Testing whether energies add for a cosh-type well on the line

(a) A particle on the line has H = −d²/dx² + V with V = 2 cosh²x − 20 sech⁴x (ħ²/2m = 1). E₀ is its lowest energy. The ground state has no node, so work among even states. Put y = sech²x ∈ (0, 1], so that y′ = −2y tanh x, tanh²x = 1 − y and V = 2/y − 20y². Let e₁ and e₂ be the corresponding energies with V replaced by V₁ = −20y² and by V₂ = 2/y. Prove or refute the claim E₀ ≥ e₁ + e₂.
(b) As in (a), with V = 4 cosh²x − 20 sech⁴x (which becomes 4/y − 20y²) and V₂ = 4/y.
(c) As in (a), with V = 9 cosh²x − 20 sech⁴x (which becomes 9/y − 20y²) and V₂ = 9/y.

Bounds are rounded outwards (lower ones down, upper ones up). Percentages and bounds on e₁ + e₂ come from the rounded numbers as printed.

(a) Adding the two Hamiltonians counts the kinetic energy twice, so the claim is not automatic. For real W(x), integrating ‖ψ′ + Wψ‖² by parts gives H = A†A + U, with A = d/dx + W and U = V + W′ − W². As A†A ≥ 0, H ≥ inf U, and a number lies under U if the difference can be written with no negative term.

For V₁. With W = (a + by) tanh x, U = −a² + (a² − 2ab + a − 2b)y + (2ab − b² + 3b − 20)y² + b²y³, and inf U is largest near a = 3.81 and b = 1.66. For W = (15/4 + 7y/4) tanh x,
  W′ = y/4 + 21y²/4 and W² = 225/16 − 15y/16 − 161y²/16 − 49y³/16
  U = −225/16 + 19y/16 − 75y²/16 + 49y³/16
  U + 233/16 = 1/2 + 19y/16 − 75y²/16 + 49y³/16 = (y − 7/8)²(4799/7680 + 49y/16) + (361/7680)(y − 103/152)² ≥ 0
so e₁ ≥ −233/16 > −14.57.

For V₂. With W = a tanh x, U = 2/y − a² + (a² + a)y, and inf U is largest near a = 1.46. For W = (3/2) tanh x,
  W′ = 3y/2 and W² = 9/4 − 9y/4
  U = 2/y − 9/4 + 15y/4
  y(U − 129/40) = 2 − 219y/40 + 15y²/4 = (15/4)(y − 73/100)² + 13/8000 ≥ 0
so e₂ ≥ 129/40 > 3.22.

For V. The state ψ = (sech x)^a has ⟨yⁿ⁺¹⟩/⟨yⁿ⟩ = 2(a + n)/(2a + 2n + 1), and kinetic energy a²/(2a + 1). So ⟨H⟩ = a²/(2a + 1) + (2a − 1)/(a − 1) − 80a(a + 1)/((2a + 1)(2a + 3)), which has a minimum near a = 5.49, and a = 6 gives E₀ ≤ 36/13 + 11/5 − 224/13 = −797/65 < −12.26.

So E₀ ≤ −12.26 < −11.35 ≤ e₁ + e₂, and the claim is false. Numerically (uncertified) e₁ ≈ −14.517, e₂ ≈ 3.634 and E₀ ≈ −12.282, so the sum is off by 24% of the zero-point energy (5.72).

(b) For V₁. With W = ay tanh x, U = −2ay + (−a² + 3a − 20)y² + a²y³, and inf U is largest near a = 5.16. For W = 5y tanh x,
  W′ = 15y² − 10y and W² = 25y² − 25y³
  U = −10y − 30y² + 25y³
  U + 243/16 = 243/16 − 10y − 30y² + 25y³ = 25y(y − 11/12)² + (95/6)(y − 47/48)² + 97/13824 ≥ 0
so e₁ ≥ −243/16 > −15.19.

For V₂. With W = a tanh x, U = 4/y − a² + (a² + a)y, and inf U is largest near a = 2.04. For W = 2 tanh x,
  W′ = 2y and W² = 4 − 4y
  U = 4/y − 4 + 6y
  y(U − 23/4) = 4 − 39y/4 + 6y² = 6(y − 13/16)² + 5/128 ≥ 0
so e₂ ≥ 23/4 = 5.75.

For V. The state ψ = (sech x)^a has ⟨yⁿ⁺¹⟩/⟨yⁿ⟩ = 2(a + n)/(2a + 2n + 1), and kinetic energy a²/(2a + 1). So ⟨H⟩ = a²/(2a + 1) + 2(2a − 1)/(a − 1) − 80a(a + 1)/((2a + 1)(2a + 3)), which has a minimum near a = 5.78, and a = 6 gives E₀ ≤ 36/13 + 22/5 − 224/13 = −654/65 < −10.06.

So E₀ ≤ −10.06 < −9.44 ≤ e₁ + e₂, and the claim is false. Numerically (uncertified) e₁ ≈ −14.517, e₂ ≈ 6.227 and E₀ ≈ −10.066, so the sum is off by 30% of the zero-point energy (5.93).

(c) For V₁. With W = ay tanh x, U = −2ay + (−a² + 3a − 20)y² + a²y³, and inf U is largest near a = 5.16. For W = (11y/2) tanh x,
  W′ = 33y²/2 − 11y and W² = 121y²/4 − 121y³/4
  U = −11y − 135y²/4 + 121y³/4
  U + 61/4 = 61/4 − 11y − 135y²/4 + 121y³/4 = (y − 7/8)²(275/16 + 121y/4) + (1 − y)(533/256 − 2y) + 9/1024 ≥ 0
so e₁ ≥ −61/4 = −15.25.

For V₂. With W = a tanh x, U = 9/y − a² + (a² + a)y, and inf U is largest near a = 3.03. For W = 3 tanh x,
  W′ = 3y and W² = 9 − 9y
  U = 9/y − 9 + 12y
  y(U − 47/4) = 9 − 83y/4 + 12y² = 12(y − 83/96)² + 23/768 ≥ 0
so e₂ ≥ 47/4 = 11.75.

For V. The state ψ = (sech x)^a has ⟨yⁿ⁺¹⟩/⟨yⁿ⟩ = 2(a + n)/(2a + 2n + 1), and kinetic energy a²/(2a + 1). So ⟨H⟩ = a²/(2a + 1) + 9(2a − 1)/(2(a − 1)) − 80a(a + 1)/((2a + 1)(2a + 3)), which has a minimum near a = 6.42, and a = 6 gives E₀ ≤ 36/13 + 99/10 − 224/13 = −593/130 < −4.56.

So E₀ ≤ −4.56 < −3.50 ≤ e₁ + e₂, and the claim is false. Numerically (uncertified) e₁ ≈ −14.517, e₂ ≈ 12.233 and E₀ ≈ −4.576, so the sum is off by 36% of the zero-point energy (6.42).